Ground-state phase diagram of the hard-core lattice gas on the stacked triangular lattice

The infinite stacked triangular lattice consists of the integer points (x, y, z), with metric R² = x² + xy + y² + 2z². Each site has an occupation n = 0 or 1, and H = Σ V nᵢnⱼ − Σ μ nᵢ, counting each pair once, with couplings labelled by symmetry class. No two particles may form a pair of class 1 or 2.

class | R² | example | pairs per site
1 | 1 | (0,0,0) to (1,0,0) | 3
2 | 2 | (0,0,0) to (0,0,1) | 1
3 | 3 | (0,0,0) to (1,0,1), Δz = ±1 | 6
4 | 4 | (0,0,0) to (2,0,0) | 3

Bound the ground-state energy per site, E₀, for all real V₃, V₄ and μ.

With spatial averages θ = ⟨n⟩ and P = ⟨nᵢnⱼ⟩, the energy per site is E = −μθ + 6V₃P₃ + 3V₄P₄. An inequality that holds in every state of a small cluster can be averaged over all the cluster's symmetry images. That makes it a linear constraint on these moments in any configuration, periodic or not. Below, a, b, c, … are the values on a cluster's sites, in order, and brackets give the classes of their pairs.

On the pair a (0,0,0), b (2,0,0) [in class 4], L₁ = ⟨b(1−a)⟩ = θ − P₄ ≥ 0.
On the 6-site cluster a (0,0,0), b (1,0,0), c (0,1,0), d (0,0,1), e (1,0,1), f (0,1,1) [ab, ac, ad, bc, be, cf, de, df, ef excluded; ae, af, bd, bf, cd, ce in class 3], the integer N = a+b+c+d+e+f has ⟨N⟩ = 6θ and ⟨N²⟩ = 6θ + 12P₃, so (N−1)(N−2) ≥ 0 gives L₂ = 1 − 6θ + 6P₃ ≥ 0.
On a (0,0,0), b (1,0,0), c (2,0,0), d (0,1,0), e (0,2,0), f (1,0,1), g (1,1,1), add these lines, whose means follow the arrows:
  2g + c → 3θ
  −(cf + cg) − 2(bg + dg) → −6P₃
  −ce → −P₄
  ef − ag → 0, in a further class 5, with R² = 5
Over 34 allowed states the least sum is 0, so L₃ = 3θ − 6P₃ − P₄ ≥ 0.
On a (0,0,0), b (1,0,0), c (2,0,0), d (0,1,0), e (1,1,0), f (0,0,1), g (1,0,1), k (0,1,1), l (1,1,1), add:
  a − (b + d + e + f + g + k + l) → −6θ
  2cl + ag + ak + bf + bk + bl + df + dg + dl + eg + ek → 12P₃
  −2ac → −2P₄
  fl − ae → 0, in a further class 3′, with R² = 3
  ef − al → 0, in class 5
Over 42 allowed states the least sum is −1, so L₄ = 1 − 6θ + 12P₃ − 2P₄ ≥ 0.

These, with the obvious P₃ ≥ 0 and P₄ ≥ 0, enclose a polytope with 5 vertices. As E is linear, its least value at a vertex bounds E₀ from below.

vertex | k with Lₖ = 0 | θ | P₃ | P₄ | E
I | 1, 3 | 0 | 0 | 0 | 0
II | 2, 3 | 1/3 | 1/6 | 0 | (3V₃ − μ)/3
III | 1, 2, 3, 4 | 1/4 | 1/12 | 1/4 | (2V₃ + 3V₄ − μ)/4
IV | 2, 4 | 1/6 | 0 | 0 | −μ/6
V | 1, 4 | 1/8 | 0 | 1/8 | (3V₄ − μ)/8

Periodic structures realize these:
I: the empty lattice.
II: particles only where x − y − z ≡ 0 mod 3 (3-site cell, space group R-3m).
III: particles only at (0,0,0), with periods (1,0,1), (1,0,−1), (0,2,0) (4-site cell, space group Fmmm).
IV: particles only where 2x − 2y + 3z ≡ 0 mod 6 (6-site cell, space group P6/mmm).
V: particles only at (0,0,0), with periods (2,0,0), (0,2,0), (0,0,2) (8-site cell, space group P6/mmm).

As all 5 are realized, the bound is always exact. A realized vertex is a ground state wherever no adjacent vertex (in brackets) is lower:
I: 3V₃ ≥ μ (II), 2V₃ + 3V₄ ≥ μ (III), μ ≤ 0 (IV), 3V₄ ≥ μ (V).
II: μ ≥ 3V₃ (I), 9V₄ + μ ≥ 6V₃ (III), μ ≥ 6V₃ (IV).
III: μ ≥ 2V₃ + 3V₄ (I), 6V₃ ≥ 9V₄ + μ (II), μ ≥ 6V₃ + 9V₄ (IV), μ ≥ 4V₃ + 3V₄ (V).
IV: μ ≥ 0 (I), 6V₃ ≥ μ (II), 6V₃ + 9V₄ ≥ μ (III), 9V₄ + μ ≥ 0 (V).
V: μ ≥ 3V₄ (I), 4V₃ + 3V₄ ≥ μ (III), 9V₄ + μ ≤ 0 (IV).

The last table starts from the box in which each moment has its own range, and admits the Lₖ by cluster size. It counts the region's vertices and those that a structure realizes. The searches whose results were kept took 0.3 s, with candidate clusters and inequalities already listed.

inequalities | vertices | realized | relative volume
none | 8 | 1 | 691
up to 2 sites | 6 | 1 | 346
up to 6 sites | 8 | 2 | 172
up to 7 sites | 5 | 4 | 1.07
up to 9 sites | 5 | 5 | 1.00